Stark shift of 2,3-butadienal at 30 kV/cm

Treat 2,3-butadienal (SMILES C=C=CC=O), with the dihedral O–C–C–C near 180°, as a rigid rotor with principal axes a, b and c, ignoring nuclear spin and any torsion or inversion (whose tunnelling can average away a component of a real dipole). Its calculated dipole (B3LYP/def2-SVPD) is 3.83 D along the a axis and 0.38 D along the b axis. With no angular momentum about the field, a state is a function of the field's direction n = (x, y, z) in the frame (a, b, c). In GHz, with its rounded rotational constants, a coupling of 0.5034 per D·kV/cm and L = −i n×∇ on the unit sphere,

H = 36.04 L_x² + 2.368 L_y² + 2.257 L_z² − 57.8x − 5.7y.

Bound its lowest eigenvalue E, and how well 30 kV/cm orients the dipole. All claims are about this model, not about experiment.

Bounds, including derived ones and any figure marked "at least", are rounded outwards (lower ones down, upper ones up), and the field term's minimum is rounded down. Gaps and percentages come from the printed bounds.

The field term alone gives E ≥ −58.0804. To use the kinetic energy, take Barta's bound E ≥ min Hψ/ψ with ψ = exp(k·n). The linear part of this local energy is (4.625k_x − 57.8)x + (38.297k_y − 5.7)y, when k_z = 0, and the rest is −36.04(n×k)_x² − 2.368(n×k)_y² − 2.257(n×k)_z². Cancelling the linear part, with k ≈ (12.5, 0.149, 0), proves E ≥ −371, worse than before. The better choice k = (3.2, 0.11, 0) has

Hψ/ψ ≈ −43x − 1.4873y − 0.0273x² + 1.5889xy − 23.1117y² − 24.6844z².

Add 24.685(x² + y² + z² − 1), which is zero, and complete the squares:

24.66(x + 0.03222y − 0.8719)² + 1.548(y − 0.03291)² + 0.000596z² − 43.4334.

Done in exact fractions, this gives E ≥ −43.434.

From above, k = (3.5, 0.11, 0) has |⟨n⟩| = coth 2|k| − 1/(2|k|) = 0.8572150, with |k| = 3.501728, and energy (0.8572150/3.501728)(2.3125·3.5² + 19.1485·0.11² − 57.8·3.5 − 5.7·0.11). Hence E ≤ −42.684.

For a convergent ladder, keep the spherical harmonics up to J, and within the rest replace the field term by its minimum, about −58.0804. That lowers H and leaves only shell J + 1 coupled; higher shells lie above 2.257(J + 2)(J + 3) − 58.0804. At J = 0 the coupled levels solve E = −57.8²/[3(−53.46 − E)] − 5.7²/[3(−19.78 − E)], the rest of shell 1 lies at −19.67, and the bound is the least of all these.

J | lower | Ritz (upper) | gap/|E| | time
0 | −70 | 0 | 164% | 5 ms
1 | −63 | −31 | 75% | 6 ms
2 | −52 | −39 | 30% | 6 ms
3 | −43.9 | −42.2 | 4.0% | 6 ms
4 | −42.77 | −42.65 | 0.28% | 7 ms
5 | −42.7109 | −42.7056 | 0.012% | 8 ms
6 | −42.70873 | −42.70855 | 0.00042% | 10 ms
7 | −42.708668 | −42.708664 | 9.4×10⁻⁶% | 10 ms

So the exponentials miss E by 1.7% from below and 0.058% from above, and the ladder passes them at J = 4 and J = 5. Second-order perturbation theory, −(57.8²/4.625 + 5.7²/38.297)/3 = −241, is too low by at least 190. Harmonic libration about the field, with quanta 16.19 and 17.68, gives half their sum less 58.0804, or −41.15, too high by at least 1.5. Taken alone, the dipole along a gives [−42.630, −42.629] and the dipole along b gives [−0.28218, −0.28217]; their sum is too low by at least 0.20.

E is concave in the field, and its slope against the relative field is −√(57.8² + 5.7²)⟨cos⟩, for the angle between dipole and field. At 29.7 and 30.3 kV/cm it is at least −42.21164 and −43.20612, against at most −42.70866 midway. So (−42.21164 + 42.70866)/0.01 ≤ √(57.8² + 5.7²)⟨cos⟩ ≤ (−42.70866 + 43.20612)/0.01, and for 2,3-butadienal ⟨cos⟩ lies in [0.85574, 0.85651]. The last Ritz state has ⟨n⟩ = (0.858, 0.028, 0), uncertified, for a dipole along (0.995, 0.098, 0). The next eigenvalue of this H, 4.625 above E without a field, lies in [−12.73785, −12.73736] by the last row's matrices, which is 29.9708 to 29.9714 above it.

Gaps and ratios use the printed bounds unless stated. Intermediate decimals and uncertified values are each rounded from full precision, but the libration estimate uses the printed ones. The comparisons with E use the table's best bounds, which are tighter than the worked exponentials'.